Extended Bose–Hubbard model on the stacked kagome lattice at filling 1/3

Each site of the infinite stacked kagome lattice (kagome layers directly above one another) holds any number of bosons, n = b†b. A site has 4 in-plane bonds and 2 interlayer bonds.
H = −Σ_in-plane K_ij − ½ Σ_interlayer K_ij + 3 Σ_in-plane n_i n_j + (3/2) Σ_interlayer n_i n_j + Σ u_i, with K_ij = b_i†b_j + h.c. and u = 6n(n − 1).
Bound e, the lowest energy per site at mean density ⟨n⟩ = 1/3.

Bounds and percentage ranges are rounded outwards (lower ends down, upper ends up). Gaps and other percentages come from the printed numbers.

Anderson's bound writes H as a sum of overlapping cluster Hamiltonians h, each at least its lowest level. A chemical potential handles the density: replacing u by v = u + 5n shifts e by 5/3. Each h conserves N = Σ n, so small N can be diagonalized (levels at or near the minimum are rounded down, to certified floors). For the tail of large N, h is bounded by a sum of one-site floors, since ±K_ij ≤ n_i + n_j, and n_i n_j ≥ 0.
An in-plane bond has h = −K₁₂ + 3n₁n₂ + 0.2(v₁ + v₂). On |1, 1⟩, |2, 0⟩ (symmetrized) it is [5, −2; −2, 4.4]. For N = 0…2 the lowest levels are 0, −0.0001, 2.678. For whole n the floor is 1.2n² − 1.2n ≥ 0 on each end, so h ≥ 0 for all N.
An interlayer bond has 1/2 times the h of an in-plane bond.
So e ≥ −5/3 + 2 × (−0.0001) − 0.0001 ≥ −1.667.

For the star of bonds around a site, let h be 0.62u − 0.14n at the centre, plus the mean of 0.3u − 0.54n − 2K + 6n n_centre over its 4 in-plane neighbours, plus the mean of 0.08u − 0.25n − 0.5K + 1.5n n_centre over its 2 interlayer neighbours. For N = 0…6 the lowest levels are 0, −1.198, −1.2669, −1.2675, −1.237, −1.179, −1.085, and none is below −0.757 from there to N = 17. For whole n the floor is 3.72n² − 6.36n ≥ n − 3.64 on the centre, 0.45n² − 1.085n ≥ n − 2.37 on each of 4 tips and 0.24n² − 0.615n ≥ n − 2.685 on each of 2 tips, so h ≥ N − 18.49, which is at least −0.49 from N = 18 on. The stars add up to H with u replaced by u − 0.93n, so e ≥ 0.31 − 1.2675 ≥ −0.958.

Trial states bound e from above. The best Gutzwiller product of one-site states that was found has probabilities P(0), P(1), … ≈ 0.679, 0.308, 0.013, <0.001, … with |⟨b⟩| = 0.55. From its unrounded amplitudes, on-site energy 0.153, neighbours' interaction 0.833 and hopping −1.496 give e ≤ −0.510. Products of clusters of 2 sites, holding 1/4 of the in-plane bonds, give −0.559. Those of 3 sites, holding 1/2 of the in-plane bonds, give −0.617.

In the table, a cluster's bonds first have equal weights within a class, each with its share of its ends. Then each u, n, K_ij and n_i n_j gets its own weight. The chemical potential is optimized for every entry. Sectors up to the listed N (lower for a row's smaller clusters) are certified one by one, on symmetric states, which hold the lowest level by Perron–Frobenius. A double star is a bond and every bond that touches it. A star's rim is the bonds among its tips. An asterisk means that the tail's floor is reached, so a higher N could do better. Gaps from the reweighted bounds to −0.617 are relative to T = 1.45, the size of the hopping energy in the cluster product.
clusters | sites | N ≤ | states in the largest sector | e ≥ (equal) | e ≥ (reweighted) | gap | seconds
bonds | 2, 2 | 24 | 13 | −1.667 | −1.667 | 72% | 0.2
triangles + interlayer bonds | 3, 2 | 4 | 4 | −1.667 | −1.667 | 72% | 0.05
4-rings | 4 | 5 | 14 | −1.417 | −1.417 | 55% | 0.03
stars | 7 | 16 | 3927 | −1.044 | −0.958 | 24% | 2
stars with their rims | 7 | 16 | 7359 | −1.090 | −0.953 | 23% | 3
double stars | 11, 12 | 15 | 150018 | −1.372* | −1.018* | 28% | 170

Once averaged over the lattice's symmetries, a state has the same ⟨n⟩, ⟨u⟩ and ⟨K⟩ throughout each class, and reweighting exploits that. The optimum of the equally weighted stars with their rims has these uncertified averages:
part | averages | its best share of the class's u or K
α: 1 site of degree 6 | ⟨n⟩ = 0.34, ⟨u⟩ = 0.16 | 0.61
β: 4 sites of degree 2 | ⟨n⟩ = 0.38, ⟨u⟩ = 0.05 | 0.31
γ: 2 sites of degree 1 | ⟨n⟩ = 0.08, ⟨u⟩ = 0.01 | 0.08
4 in-plane bonds α–β | ⟨K⟩ = 0.63 | 1.00
2 interlayer bonds α–γ | ⟨K⟩ = 0.31 | 1.00
2 in-plane bonds β–β | ⟨K⟩ = 0.75 | <0.01
After reweighting, ⟨u⟩ = 0.11 on sites, ⟨K⟩ = 0.63 to 0.64 on in-plane bonds and ⟨K⟩ = 0.57 on interlayer bonds. Leaving the weights of n, of u or of the bonds unoptimized gives −0.975, −0.971 or −1.036. With all weights free, also making equivalent sites agree on every P(n) up to n = 4 adds nothing visible. Thus −0.953 ≤ e ≤ −0.617, and the Gutzwiller bound is too high by 7.3% to 31% of T.

With the hopping scaled by s, using reweighted stars with their rims:
s | e ≥ | Gutzwiller e ≤ | its largest |⟨b⟩|
1/4 | −0.078 | 0.001 | 0
1/2 | −0.278 | 0.001 | 0
3/4 | −0.574 | −0.142 | 0.54
5/4 | −1.344 (limited by the tail) | −0.888 | 0.55
3/2 | −1.741 | −1.275 | 0.56
2 | −2.545 | −2.064 | 0.56
As e is concave in s, the true hopping energy at s = 1 is at least (−2.545 + 0.617)/1 = −1.928 and at most (−0.617 + 0.078)/0.75 < −0.718.